Pairing of 41 active electrons in shells on a sphere's surface: quasi-spin bounds

The model keeps five levels (l=0, l=1, l=2, l=3, l=4) at ε = 0, 1, 3, 6, 10 (in model units), with room for 1, 3, 5, 7, 9 time-reversed pairs. Of the 41 electrons, one in l=2 stays unpaired (seniority 1), and its fixed energy 3 is left out. With p_j pairs in level j, and S₊ = Σ S_j₊ creating a pair in any state,
H = 2 p₂ + 6 p₃ + 12 p₄ + 20 p₅ − G S₊S₋, G = 0.6.
Bound the lowest energy E in this sector.

Bounds are rounded outwards (lower ones down, upper ones up), and the terms that go into them to the safe side. Gaps come from the printed numbers, unless stated otherwise.

Blocking leaves Ω = 1, 3, 4, 7, 9 places for 20 pairs. The levels are quasi-spins 1/2, 3/2, 2, 7/2, 9/2, with S_j₊S_j₋ = p_j(Ω_j − p_j + 1). The Fermi sea p = (1, 3, 4, 7, 5) gives E ≤ 214 − 0.6·(1·1 + 3·1 + 4·1 + 7·1 + 5·5) = 190. The total quasi-spin is ≤ 12, so its Casimir gives S₊S₋ ≤ 20·5 = 100 and E ≥ 214 − 0.6·100 = 154. The state φ that attains 100 fills each level to 5/6, and has energy (5/6)·294 − 60 ≤ 185.00.

Schur complement. The state φ draws 20 of 24 places without replacement, so its energy variance is (20·4/23)·[4764/24 − (294/24)²] ≤ 168.479. Orthogonal to φ the quasi-spin is ≤ 11, so S₊S₋ ≤ 19·4 and H ≥ 214 − 0.6·76 = 168.4. The lower root of (185 − E)(168.4 − E) = 168.479 gives E ≥ 161.29.

Two-level pieces. Write H as a sum of four pieces, each with one step of the spectrum and a share of G, so that E is at least the sum of their minima. With q pairs above level k, a piece is tridiagonal in q, for two quasi-spins that Perron–Frobenius makes maximal.
k | piece | quasi-spins | q | lowest ≥
1 | 2 q − 0.006 S₊S₋ | 1/2, 23/2 | 19 to 20 | 37.422
2 | 4 q − 0.018 S₊S₋ | 2, 10 | 16 to 20 | 62.466
3 | 6 q − 0.174 S₊S₋ | 4, 8 | 12 to 16 | 58.351
4 | 8 q − 0.402 S₊S₋ | 15/2, 9/2 | 5 to 9 | 14.043
Piece 1 has diagonal (37.424, 39.52) and off-diagonal −0.006·(√80). Shifted by −37.422, its pivots are 0.00200, 0.66 > 0.
Piece 2 has diagonal (62.488, 66.668, 70.92, 75.244, 79.64) and off-diagonal −0.018·(√272, 18, √228, √80). Shifted by −62.466, its pivots are 0.0220, 0.196, 7.92, 12.8, 17 > 0.
Piece 3 has diagonal (60.168, 66.516, 73.56, 81.3, 89.736) and off-diagonal −0.174·(√416, √588, √540, √320). Shifted by −58.351, its pivots are 1.82, 1.23, 0.775, 1.85, 26 > 0.
Summing all four, E ≥ 172.28.

Cauchy–Schwarz. Here the hole ordering S₊S₋ = S₋S₊ + 16 does better. With weights w = 0.023, 0.075, 0.119, 0.297, 0.486 of sum 1, S₋S₊ ≤ Σ S_j₋S_j₊/w_j, so H ≥ Σ f_j(p_j) − 9.6 with convex f_j:
f₁ = −(0.6/0.023)(p + 1)(1 − p), increments 26.09
f₂ = 2 p − (0.6/0.075)(p + 1)(3 − p), increments −6.00, 10.00, 26.00
f₃ = 6 p − (0.6/0.119)(p + 1)(4 − p), increments −4.08, 6.00, 16.08, 26.17
f₄ = 12 p − (0.6/0.297)(p + 1)(7 − p), increments 1.90, 5.94, 9.98, 14.02, 18.06, 22.10, 26.14
f₅ = 20 p − (0.6/0.486)(p + 1)(9 − p), increments 11.36, 13.83, 16.30, 18.77, …, 31.11
The 20 smallest increments end at 26.14 (next: 26.17) and give p = (1, 3, 3, 7, 6), so E ≥ 0 + 6 − 2.169 + 84 + 94.074 − 9.6 ≥ 172.30.

Barta. No off-diagonal element of H is positive, so E is at least the least local energy Hψ/ψ of any ψ > 0. With the amplitude Π x_j^p_j on each placement of the 20 pairs, Hψ/ψ = Σ 2ε_j p_j − G[20 + (Σ p_j/x_j)(Σ (Ω_j − p_j) x_j)]. For x = 1, 0.9338, 0.7973, 0.5933, 0.3214, the five lowest of the 54 fillings p and the highest are
(1, 0, 3, 7, 9): 282 − 0.6·(20 + 44.564·3.5987) ≥ 173.77
(0, 0, 4, 7, 9): 288 − 0.6·(20 + 44.818·3.8014) ≥ 173.77
(1, 3, 0, 7, 9): 270 − 0.6·(20 + 44.014·3.1892) ≥ 173.77
(1, 3, 4, 7, 5): 214 − 0.6·(20 + 36.585·1.2856) ≥ 173.77
(1, 3, 4, 3, 9): 246 − 0.6·(20 + 42.289·2.3732) ≥ 173.78
(0, 2, 4, 7, 7): 252 − 0.6·(20 + 40.737·2.5766) ≥ 177.02
So E ≥ 173.77.

The projected BCS state (S₁₊ + 0.93 S₂₊ + 0.78 S₃₊ + 0.56 S₄₊ + 0.3 S₅₊)²⁰|blocked⟩/20! has a squared norm of about 8.77×10⁻⁸, the t²⁰ coefficient of (1 + t) (1 + 0.8649 t)³ (1 + 0.6084 t)⁴ (1 + 0.3136 t)⁷ (1 + 0.09 t)⁹. It has ⟨p⟩ ≈ 0.964, 2.87, 3.76, 6.23, 6.17 and, from unrounded values, Σ 2ε_j⟨p_j⟩ ≤ 226.43104 and ⟨S₊S₋⟩ ≥ 86.10667, so E ≤ 226.43104 − 0.6·86.10667 ≤ 174.7671. Barta's least and greatest local energies Hψ/ψ for a converged ψ > 0 (54 components, 20 ms) give 174.7614 ≤ E ≤ 174.7615, with ⟨p⟩ ≈ 0.964, 2.87, 3.77, 6.24, 6.15. That upper bound is a gain of 15.2385 on the sea, of which this projected state misses 0.037%.

The column G = 0.6 gives the gap from each lower bound above to 174.7615, as a share of that gain. The other two use their own gains, and retuned, unrounded bounds.
method | G = 0.15 | G = 0.6 | G = 2.4 | time
Casimir | 940% | 136% | 24% | <1 ms
Schur | 1121% | 88% | 2.1% | <1 ms
two-level pieces | 45% | 16% | 1.1% | 0.2 s
Cauchy–Schwarz | 1.0% | 16% | 16% | 80 ms
Barta | 34% | 6.5% | 0.34% | 40 ms